Casimir bounds for a Heisenberg magnet on an infinite decorated chain of four sites per cell

Site i has spin sᵢ and spin vector Sᵢ (ħ = 1). H is the sum of h over all shifts of the site numbers by multiples of 4. Enclose the ground-state energy per cell, e₀, for
  (a) h = S₁·S₂ + 4S₁·S₃ + 2S₁·S₄ + 4S₁·S₆ + 2S₂·S₅ + 4S₃·S₄ + S₃·S₈, with spin 5/2 on sites 1, 2 and 4; 1/2 on site 3
  (b) h = 4S₁·S₂ + S₁·S₃ + S₁·S₄ + S₁·S₆ + S₂·S₅ + 4S₃·S₄ + S₃·S₈, with all spins 1/2
  (c) h = 4S₁·S₂ + 3S₁·S₃ + 3S₁·S₄ + 4S₁·S₆ + 4S₂·S₅ + 4S₃·S₄ + 4S₃·S₈, with spin 3/2 on sites 1, 2 and 4; 1/2 on site 3

Bounds are rounded outwards (lower ones down, upper ones up). Percentages come from the rounded numbers as printed.

(a) Giving each term its own lowest eigenvalue, e₀ ≥ −189/2. Larger blocks can do better, and the addition of angular momenta solves some of them. Translates of a term count as the same term.

If the spins of two groups of sites add up to p ≥ q, the scalar product of their spin vectors is at least −q(p + 1). Allowing stars (a site with some of its neighbours), write h as the sum of the left sides in
  S₁·S₆ ≥ −(5/2)·(7/2) = −35/4
  3S₃·S₄ ≥ −3·(1/2)·(7/2) = −21/4
  S₁·(S₃ + S₆) ≥ −(5/2)·4 = −10
  S₅·(S₂ + S₇ + S₈ + S₁₀) ≥ −(5/2)·9 = −45/2
  S₅·(S₂ + S₆ + S₇ + S₈ + S₁₀) ≥ −(5/2)·(23/2) = −115/4
  S₃·(S₁ + S₄ + S₈) ≥ −(1/2)·(17/2) = −17/4
The shared terms add up: 1 + 1 + 1 + 1 = 4 for S₁·S₆, S₁·S₃; 3 + 1 = 4 for S₃·S₄; 1 + 1 = 2 for S₂·S₅, S₁·S₄. So e₀ ≥ −159/2 = −79.5.

Over all pairs of a group with total spin S, Σ Sᵢ·Sⱼ = [S(S+1) − Σ sᵢ(sᵢ+1)]/2. Allowing fully connected groups, write h as the sum of the left sides in
  2S₁·S₆ ≥ −2·(5/2)·(7/2) = −35/2
  S₃·S₄ ≥ −(1/2)·(7/2) = −7/4
  S₅·(S₂ + S₇ + S₁₀) ≥ −(5/2)·(13/2) = −65/4
  S₅·(S₂ + S₆ + S₇ + S₁₀) ≥ −45/2
  S₃·(S₄ + S₈) ≥ −(1/2)·6 = −3
  2[S₁·S₃ + S₁·S₄ + S₃·S₄] ≥ 2(3/4 − 2·(35/4) − 3/4)/2 = −35/2
Here 2 + 1 + 1 = 4 for S₁·S₆; 1 + 1 + 2 = 4 for S₃·S₄, S₁·S₃; 1 + 1 = 2 for S₂·S₅. So e₀ ≥ −157/2 = −78.5. Allowing bipartite blocks (two groups with every bond between them) gains nothing.

For an upper bound, take the state, repeated every four sites, with
  S₄ and S₃ coupled to spin 2 up, with scalar product −7/4 and ⟨S₃ᶻ⟩ = −1/3, ⟨S₄ᶻ⟩ = 7/3
  S₁ᶻ = −5/2, S₂ᶻ = 5/2
The moments follow from a rule: if spins p and q are coupled to total spin S with Sᶻ = S, the first has the mean z component [S(S+1) + p(p+1) − q(q+1)]/(2S + 2). A bond between separate factors of the state gives ⟨Sᵢᶻ⟩⟨Sⱼᶻ⟩. This gives ⟨h⟩ = (−5/2)·(5/2) + 4·(−5/2)·(−1/3) + 2·(−5/2)·(7/3) + 4·(−5/2)·(5/2) + 2·(5/2)·(−5/2) + 4·(−7/4) + (−1/3)·(7/3) = −2155/36 ≤ −59.8611.

Hence −78.5 ≤ e₀ ≤ −59.8611, a gap of 31% of the trial energy's depth below the spectrum's mean (at 0).

(b) Term by term, e₀ ≥ −39/4.

Allowing stars, write h as the sum of the left sides in
  3S₁·S₂ ≥ −3·(1/2)·(3/2) = −9/4
  3S₃·S₄ ≥ −9/4
  S₅·(S₂ + S₆ + S₇ + S₈ + S₁₀) ≥ −7/4
  S₃·(S₄ + S₈) ≥ −(1/2)·2 = −1
Here 3 + 1 = 4 for S₁·S₂, S₃·S₄. So e₀ ≥ −29/4 = −7.25.

Allowing fully connected groups, write h as the sum of the left sides in
  3S₁·S₂ ≥ −9/4
  2S₃·S₄ ≥ −2·(1/2)·(3/2) = −3/2
  S₅·(S₂ + S₆ + S₁₀) ≥ −(1/2)·(5/2) = −5/4
  S₃·(S₄ + S₈) ≥ −1
  S₁·S₃ + S₁·S₄ + S₃·S₄ ≥ (3/4 − 3·(3/4))/2 = −3/4
Here 3 + 1 = 4 for S₁·S₂; 2 + 1 + 1 = 4 for S₃·S₄. So e₀ ≥ −27/4 = −6.75. Allowing bipartite blocks gains nothing.

For an upper bound, take the state, repeated every four sites, with
  the singlets S₁·S₂ = S₃·S₄ = −3/4
This gives ⟨h⟩ = 4·(−3/4) + 4·(−3/4) = −6.

Hence −6.75 ≤ e₀ ≤ −6, a gap of 13% of the trial energy's depth below the spectrum's mean (at 0). A ring of 12 sites gives −6.145 (uncertified).

(c) Term by term, e₀ ≥ −70.

Allowing stars, write h as the sum of the left sides in
  S₅·(S₂ + S₆ + S₁₀) ≥ −(3/2)·(11/2) = −33/4
  3S₅·(S₂ + S₆ + S₇ + S₈ + S₁₀) ≥ −3·(3/2)·(15/2) = −135/4
  4S₃·(S₄ + S₈) ≥ −4·(1/2)·4 = −8
Here 1 + 3 = 4 for S₂·S₅, S₁·S₂, S₁·S₆. So e₀ ≥ −50. Allowing fully connected groups gains nothing. Allowing bipartite blocks gains nothing.

For an upper bound, take the state, repeated every eight sites, with
  S₈ + S₁₂ (spin 3) and S₇ coupled to spin 5/2 down, with scalar product −2 and ⟨S₇ᶻ⟩ = 5/14, ⟨S₈ᶻ⟩ = ⟨S₁₂ᶻ⟩ = −10/7
  S₁ᶻ = S₅ᶻ = 3/2, S₂ᶻ = S₆ᶻ = −3/2, S₃ᶻ = 1/2
In a group of sites at its largest spin p, Sᵢ acts as sᵢ/p times the group's spin, and an inner bond gives sᵢsⱼ. Two cells give e₀ ≤ [4·(3/2)·(−3/2) + 3·(3/2)·(1/2) + 3·(3/2)·(−10/7) + 4·(3/2)·(−3/2) + 4·(−3/2)·(3/2) + 4·(1/2)·(−10/7) + 4·(1/2)·(−10/7) + 4·(3/2)·(−3/2) + 3·(3/2)·(5/14) + 3·(3/2)·(−10/7) + 4·(3/2)·(−3/2) + 4·(−3/2)·(3/2) + 4·(−1) + 4·(−1)]/2 = −537/14 ≤ −38.3571.

Hence −50 ≤ e₀ ≤ −38.3571, a gap of 30% of the trial energy's depth below the spectrum's mean (at 0).